Casimir inequalities for a spin-½ Heisenberg strip with four sites, one pentagon and one pendant spin per cell

Each cell n ∈ ℤ has spins aₙ, bₙ, cₙ and dₙ of length ½ (ħ = 1), and

H = Σₙ [aₙ·bₙ + aₙ·dₙ + bₙ·cₙ + bₙ·aₙ₊₁ + dₙ·bₙ₊₁].

Bound the ground-state energy per cell, e, in exact rationals by adding angular momenta.

Bounds and percentage ranges are rounded outwards (lower ends down, upper ends up), but a fraction's decimal after ≈ is rounded to the nearest. The gap and percentages come from the printed bounds.

Averaged over n, let x = ⟨aₙ·bₙ⟩, y = ⟨aₙ·dₙ⟩, z = ⟨bₙ·cₙ⟩, u = ⟨bₙ·aₙ₊₁⟩ and v = ⟨dₙ·bₙ₊₁⟩, so that e = x + y + z + u + v. A block here is two groups of spins, with one coupling inside each and one between them. The pairs in a group of total length A add up to [A(A + 1) − Σs(s + 1)]/2, and groups of lengths A ≥ B have a scalar product in [−B(A + 1), AB]. A block's lowest level is a linear inequality on the means, and a linear program combines these.

Single bonds give x ≥ −3/4, y ≥ −3/4, z ≥ −3/4, u ≥ −3/4 and v ≥ −3/4, so e ≥ −3/4 − 3/4 − 3/4 − 3/4 − 3/4 = −15/4 = −3.75.

Blocks of three spins:
- a₁·(b₁ + d₁) ≥ −½×(1 + 1), so x + y ≥ −1 (the last optimum had −3/2).
- b₂·(d₁ + a₂) ≥ −½×(1 + 1), so x + v ≥ −1 (was −3/2).
- d₁·(a₁ + b₂) ≥ −½×(1 + 1), so y + v ≥ −1 (was −3/2).
- b₁·(c₁ + a₂) ≥ −½×(1 + 1), so z + u ≥ −1 (was −3/2).
Then e = (1/2)(x + y) + (1/2)(x + v) + (1/2)(y + v) + (z + u) ≥ −1/2 − 1/2 − 1/2 − 1 = −5/2 = −2.5. An optimal point is x = −1/2, y = −1/2, z = −1/2, u = −1/2, v = −1/2.

Blocks of four spins:
- b₁·(a₁ + c₁ + a₂) ≥ −½×(3/2 + 1), so x + z + u ≥ −5/4 (was −3/2).
Then e = (x + z + u) + (y + v) ≥ −5/4 − 1 = −9/4 = −2.25. An optimal point is x = −1/4, y = −3/4, z = −3/4, u = −1/4, v = −1/4. Such blocks of five or six gain nothing in x, y, z, u and v alone.

All two-group blocks of up to six among seven consecutive spins (ordered a₁, b₁, c₁, d₁, a₂, …), with 24 unknowns, give e ≥ −25/12 ≈ −2.0833 from 5 inequalities, a separate certificate that is not printed.

From above, take products of blocks in which two groups at full length are coupled to their least total spin. The projection theorem gives the moments, and a bond between blocks has their product. Periods of 1 and 2 cells were searched.
- Single spins, repeated every cell: point a₁, c₁, d₁ up and b₁ down. Then x = −1/4, y = 1/4, z = −1/4, u = −1/4 and v = −1/4, so e ≤ −3/4 = −0.75.
- Pairs, repeated every cell: couple a₁ with d₁ to a singlet, so that ⟨a₁·d₁⟩ = −3/4; likewise b₁ with c₁. Then x = 0, y = −3/4, z = −3/4, u = 0 and v = 0, so e ≤ −3/2 = −1.5.
- Up to five spins: nothing lower was found.

Numerically, locally translation-invariant density matrices on 11 spins certify e ≥ −1.832 (0.7 s for the best cluster tried), and a matrix-product state of bond dimension 32 certifies e ≤ −1.810 (1 s). The gap between the rational bounds −25/12 (from all two-group blocks) and −3/2 is 0.583, about 32% of |e| ≈ 1.810. By the numerical bounds, the rational lower bound's own error is 43 to 47% of that gap.

The matrix-product state has x = −0.169, y = −0.604, z = −0.595, u = −0.210 and v = −0.232 (uncertified). Its excess over −9/4 is the sum of each inequality's slack times its multiplier:

inequality | slack | multiplier | product
x + z + u ≥ −5/4 | 0.276 | 1 | 0.276
y + v ≥ −1 | 0.164 | 1 | 0.164

These products, from the rounded means, add up to 0.440.

With coupling J on the v bonds, e = x + y + z + u + Jv. Keep to coupled pairs. Other blocks then matter too:
- b₂·(d₁ + a₂ + c₂ + a₃) ≥ −½×(2 + 1), so x + z + u + v ≥ −3/2.
- b₂·(d₁ + c₂) ≥ −½×(1 + 1), so z + v ≥ −1.
- b₂·(d₁ + a₃) ≥ −½×(1 + 1), so u + v ≥ −1.

J | optimal x, y, z, u, v | e ≥
0 to 2 | −1/4, −3/4, −3/4, −1/4, −1/4 | −2 − (1/4)J
2 to 4 | −1/4, −1/4, −1/4, −1/4, −3/4 | −1 − (3/4)J